From DQG towards DQG+T1+T2, one inequality at a time: thioformamide (H₂NCHS), (8e, 7o)

The model geometry is planar Cs, with these bond lengths in Å: C–N 1.34; C–S 1.64; N–H1 1.01; N–H2 1.01; C–H3 1.10. Angles: S–C–N 126°, H1–N–C 122°, H2–N–C 119°, H3–C–N 112°. Dihedral: H1–N–C–S 180°. H is the Coulomb Hamiltonian of 8 electrons in the 7 natural orbitals of a ¹A′ CASSCF/cc-pVDZ solution, with 12 inner orbitals (11 a′, 1 a″) kept full. This finite model is defined by its integrals in double precision, and its lower bounds say nothing about the continuum.

Orbitals (Cs labels; main atomic weights):
1 (a′): σ(C–N); N 2p 42%, C 2p 23%, C 2s 17%
2 (a″): π(C–N); N 2p 73%, C 2p 25%
3 (a′): σ(C–S); S 3p 45%, C 2p 38%
4 (a″): π(C–S); S 3p 74%, C 2p 16%
5 (a″): π*(C–N, C–S); C 2p 57%, S 3p 25%
6 (a′): σ*(C–S); S 3p 39%, C 2s 29%
7 (a′): σ*(C–N); C 2p 45%, N 2p 22%

The determinant Φ with occupations |2222000⟩ lies at −491.5933 hartree. E is H's lowest singlet eigenvalue, in millihartree (mEh) from there, and −E will be called the correlation energy. Starting from the DQG lower bound, how much does each short violated inequality of type T1 or T2 buy?

Energy bounds are rounded outwards (lower ones down, upper ones up). The gaps and percentages that follow come from the printed numbers.

⟨H⟩ is linear in the one- and two-electron density matrices (the moments), so its minimum under conditions that every state obeys is a lower bound, here certified in interval arithmetic. The minimizing moments are called the optimum. With annihilators a, occupations n = a†a and their total N, ⟨B†B⟩ ≥ 0 for any linear combination B of monomials aa (D), a†a† (Q) or a†a (G). For aaa (T1) or a†aa (T2), the three-electron terms cancel in ⟨B†B + BB†⟩ ≥ 0. The moments are spin-invariant, and obey the sum rules ⟨X(N − 8)⟩ = ⟨XS_z⟩ = 0 for X = 1 or a†a.

Full CI (254 ¹A′ functions) gives a state Ψ with the leading weights |2222000⟩ 0.950, |2220200⟩ 0.011, |2211110⟩ 0.0094, |2022200⟩ 0.0055, |1122101⟩ 0.0044, |2202020⟩ 0.0033 and occupations 1.982, 1.978, 1.973, 1.965, 0.057, 0.027, 0.018. Ψ proves E ≤ −79.085 and is numerically exact, so a lower bound's gap to that is its own slack. DQG gives E ≥ −85.73, a gap of 8.4% of the correlation energy, and DQG+T1+T2 gives E ≥ −79.414 (0.42%, in 1.6 s). Each step below finds a few monomials that expose a violation in the last optimum, imposes the condition on all their combinations (a small block of its matrix), and minimizes again. Progress is given as a share of the way from DQG to DQG+T1+T2. Moments are uncertified, and those of the DQG optimum include the occupations 1.979, 1.973, 1.971, 1.960, 0.066, 0.030, 0.022.

Step 1. The optimum violates T2 on orbitals 2 [π(C–N)], 3 [σ(C–S)], 6 [σ*(C–S)] and 7 [σ*(C–N)]. Take B₁ = a†₂↑a₇↑a₃↑ and B₂ = a†₂↑a₆↑a₃↑ (braces are anticommutators).
rounded mean of | Ψ | DQG
{B₁†, B₁} = (1−n₂↑)n₃↑n₇↑ + n₂↑(1−n₃↑)(1−n₇↑) = n₂↑ − n₂↑n₃↑ − n₂↑n₇↑ + n₃↑n₇↑ | 0.0109 | 0.0078
{B₂†, B₂} = (1−n₂↑)n₃↑n₆↑ + n₂↑(1−n₃↑)(1−n₆↑) | 0.0039 | 0.0011
{B₁†, B₂} = [(1−n₂↑)n₃↑ − n₂↑(1−n₃↑)]a†₇↑a₆↑ = −(n₂↑ − n₃↑)a†₇↑a₆↑ | −0.0042 | −0.0045
In the last column the cross term's size exceeds the Cauchy–Schwarz limit √(0.0078×0.0011) = 0.0029. For B = B₁ + 2B₂, ⟨B†B + BB†⟩ = 0.0078 + 4×0.0011 − 4×0.0045 = −0.0058, against 0.0097 in Ψ. Then E ≥ −85.61, up by 0.12, and 1.9% of the way.

Step 2. The optimum violates T1 on orbitals 3 [σ(C–S)], 4 [π(C–S)], 6 [σ*(C–S)] and 7 [σ*(C–N)]. Take B₁ = a₇↑a₄↓a₃↑ and B₂ = a₆↑a₄↓a₃↑.
rounded mean of | Ψ | after step 1
{B₁†, B₁} = n₃↑n₄↓n₇↑ + (1−n₃↑)(1−n₄↓)(1−n₇↑) = 1 − n₃↑ − n₄↓ − n₇↑ + n₃↑n₄↓ + n₃↑n₇↑ + n₄↓n₇↑ | 0.0088 | 0.0081
{B₂†, B₂} = n₃↑n₄↓n₆↑ + (1−n₃↑)(1−n₄↓)(1−n₆↑) | 0.0036 | 0.0011
{B₁†, B₂} = [n₃↑n₄↓ − (1−n₃↑)(1−n₄↓)]a†₇↑a₆↑ = −(1 − n₃↑ − n₄↓)a†₇↑a₆↑ | −0.0044 | −0.0045
In the last column the cross term's size exceeds the Cauchy–Schwarz limit √(0.0081×0.0011) = 0.0030. For B = B₁ + 2B₂, ⟨B†B + BB†⟩ = 0.0081 + 4×0.0011 − 4×0.0045 = −0.0055, against 0.0056 in Ψ. Then E ≥ −85.53, up by 0.08, and 3.2% of the way.

Step 3. The optimum violates T1 on orbitals 1 [σ(C–N)], 3 [σ(C–S)] and 6 [σ*(C–S)]. For B = a₆↑a₃↑a₁↑, {B†, B} = n₁↑n₃↑n₆↑ + (1−n₁↑)(1−n₃↑)(1−n₆↑) = 1 − n₁↑ − n₃↑ − n₆↑ + n₁↑n₃↑ + n₁↑n₆↑ + n₃↑n₆↑ has the mean 0.0008 in Ψ, but −0.0006 in that optimum. Then E ≥ −85.50, up by 0.03, and 3.6% of the way.

Step 4. The optimum violates T2 on orbitals 3 [σ(C–S)], 6 [σ*(C–S)] and 7 [σ*(C–N)]. Take B₁ = a†₆↓a₇↑a₃↑ and B₂ = a†₆↓a₆↑a₃↑.
rounded mean of | Ψ | after step 3
{B₁†, B₁} = n₃↑(1−n₆↓)n₇↑ + (1−n₃↑)n₆↓(1−n₇↑) = n₆↓ − n₃↑n₆↓ + n₃↑n₇↑ − n₆↓n₇↑ | 0.0090 | 0.0070
{B₂†, B₂} = n₃↑n₆↑(1−n₆↓) + (1−n₃↑)(1−n₆↑)n₆↓ | 0.0032 | 0.0016
{B₁†, B₂} = [n₃↑(1−n₆↓) − (1−n₃↑)n₆↓]a†₇↑a₆↑ = (n₃↑ − n₆↓)a†₇↑a₆↑ | −0.0045 | −0.0042
In the last column the cross term's size exceeds the Cauchy–Schwarz limit √(0.0070×0.0016) = 0.0033. For B = B₁ + 2B₂, ⟨B†B + BB†⟩ = 0.0070 + 4×0.0016 − 4×0.0042 = −0.0034, against 0.0038 in Ψ. Then E ≥ −85.47, up by 0.03, and 4.1% of the way.

Step 5. The optimum violates T2 on orbitals 2 [π(C–N)], 3 [σ(C–S)], 6 [σ*(C–S)] and 7 [σ*(C–N)]. Take B₁ = a†₂↓a₇↑a₃↑ and B₂ = a†₂↓a₆↑a₃↑.
rounded mean of | Ψ | after step 4
{B₁†, B₁} = (1−n₂↓)n₃↑n₇↑ + n₂↓(1−n₃↑)(1−n₇↑) = n₂↓ − n₂↓n₃↑ − n₂↓n₇↑ + n₃↑n₇↑ | 0.0113 | 0.0102
{B₂†, B₂} = (1−n₂↓)n₃↑n₆↑ + n₂↓(1−n₃↑)(1−n₆↑) | 0.0039 | 0.0018
{B₁†, B₂} = [(1−n₂↓)n₃↑ − n₂↓(1−n₃↑)]a†₇↑a₆↑ = −(n₂↓ − n₃↑)a†₇↑a₆↑ | −0.0045 | −0.0052
In the last column the cross term's size exceeds the Cauchy–Schwarz limit √(0.0102×0.0018) = 0.0043. For B = B₁ + 2B₂, ⟨B†B + BB†⟩ = 0.0102 + 4×0.0018 − 4×0.0052 = −0.0034, against 0.0089 in Ψ. Then E ≥ −85.43, up by 0.04, and 4.7% of the way.

Step 6. The optimum violates T1 on orbitals 1 [σ(C–N)], 2 [π(C–N)], 3 [σ(C–S)], 6 [σ*(C–S)] and 7 [σ*(C–N)]. Take B₁ = a₆↑a₂↑a₁↑, B₂ = a₇↑a₃↑a₂↑ and B₃ = a₇↑a₂↑a₁↑.
rounded mean of | Ψ | after step 5
{B₁†, B₁} = n₁↑n₂↑n₆↑ + (1−n₁↑)(1−n₂↑)(1−n₆↑) = 1 − n₁↑ − n₂↑ − n₆↑ + n₁↑n₂↑ + n₁↑n₆↑ + n₂↑n₆↑ | 0.0105 | 0.0092
{B₂†, B₂} = n₂↑n₃↑n₇↑ + (1−n₂↑)(1−n₃↑)(1−n₇↑) | 0.0046 | 0.0050
{B₃†, B₃} = n₁↑n₂↑n₇↑ + (1−n₁↑)(1−n₂↑)(1−n₇↑) | 0.0031 | 0.0029
{B₁†, B₂} = −[n₂↑ + (1−n₂↑)]a†₁↑a†₆↑a₇↑a₃↑ = −a†₁↑a†₆↑a₇↑a₃↑ | 0.0003 | 0.0012
{B₁†, B₃} = [n₁↑n₂↑ − (1−n₁↑)(1−n₂↑)]a†₆↑a₇↑ = −(1 − n₁↑ − n₂↑)a†₆↑a₇↑ | 0.0041 | 0.0046
{B₂†, B₃} = −[n₂↑n₇↑ − (1−n₂↑)(1−n₇↑)]a†₃↑a₁↑ = (1 − n₂↑ − n₇↑)a†₃↑a₁↑ | 0.0026 | 0.0039
For B = B₁ + B₂ − 2B₃, the last column gives ⟨B†B + BB†⟩ = 0.0092 + 0.0050 + 4×0.0029 + 2×0.0012 − 4×0.0046 − 4×0.0039 = −0.0058, against 0.0013 in Ψ. Then E ≥ −85.13, up by 0.30, and 9.5% of the way.

Step 7. The optimum violates T1 on orbitals 1 [σ(C–N)], 3 [σ(C–S)], 6 [σ*(C–S)] and 7 [σ*(C–N)]. Take B₁ = a₇↑a₆↑a₁↑ and B₂ = a₇↑a₆↑a₃↑.
rounded mean of | Ψ | after step 6
{B₁†, B₁} = n₁↑n₆↑n₇↑ + (1−n₁↑)(1−n₆↑)(1−n₇↑) = 1 − n₁↑ − n₆↑ − n₇↑ + n₁↑n₆↑ + n₁↑n₇↑ + n₆↑n₇↑ | 0.0005 | 0.0010
{B₂†, B₂} = n₃↑n₆↑n₇↑ + (1−n₃↑)(1−n₆↑)(1−n₇↑) | 0.0005 | −0.0002
{B₁†, B₂} = [n₆↑n₇↑ − (1−n₆↑)(1−n₇↑)]a†₁↑a₃↑ = −(1 − n₆↑ − n₇↑)a†₁↑a₃↑ | −0.0003 | −0.0011
The last column's −0.0002 for B₂ is already impossible, and the cross term makes it worse. For B = B₁ + B₂, ⟨B†B + BB†⟩ = 0.0010 − 0.0002 − 2×0.0011 = −0.0014, against 0.0004 in Ψ. Then E ≥ −85.08, up by 0.05, and 10% of the way.

Step 8. The optimum violates T1 on orbitals 3 [σ(C–S)], 4 [π(C–S)], 6 [σ*(C–S)] and 7 [σ*(C–N)]. Take B₁ = a₇↑a₄↑a₃↑ and B₂ = a₆↑a₄↑a₃↑.
rounded mean of | Ψ | after step 7
{B₁†, B₁} = n₃↑n₄↑n₇↑ + (1−n₃↑)(1−n₄↑)(1−n₇↑) = 1 − n₃↑ − n₄↑ − n₇↑ + n₃↑n₄↑ + n₃↑n₇↑ + n₄↑n₇↑ | 0.0077 | 0.0064
{B₂†, B₂} = n₃↑n₄↑n₆↑ + (1−n₃↑)(1−n₄↑)(1−n₆↑) | 0.0034 | 0.0021
{B₁†, B₂} = [n₃↑n₄↑ − (1−n₃↑)(1−n₄↑)]a†₇↑a₆↑ = −(1 − n₃↑ − n₄↑)a†₇↑a₆↑ | −0.0042 | −0.0044
In the last column the cross term's size exceeds the Cauchy–Schwarz limit √(0.0064×0.0021) = 0.0037. For B = B₁ + 2B₂, ⟨B†B + BB†⟩ = 0.0064 + 4×0.0021 − 4×0.0044 = −0.0028, against 0.0045 in Ψ. Then E ≥ −85.02, up by 0.06, and 11% of the way.

Some later steps, taken in the same way:
step | type | the block's lowest eigenvalue | E ≥ | of the way | gap over −E
10 | T1 | −0.00093 | −84.98 | 12% | 7.5%
15 | T2 | −0.00063 | −84.69 | 16% | 7.1%
20 | T2 | −0.00033 | −84.54 | 19% | 6.9%
30 | T2 | −0.00054 | −84.29 | 23% | 6.6%
40 | T1 | −0.00035 | −84.16 | 25% | 6.4%

At step 10, withdrawing the block of step 1, 2, 3, 4, 5, 6, 7 or 8 would cost under 0.01, 0.01, 0.07, 0.04, under 0.01, 0.31, 0.09 or 0.05 mEh. After step 40, the whole matrices still have an eigenvalue of −0.0023 in T1 and −0.0041 in T2.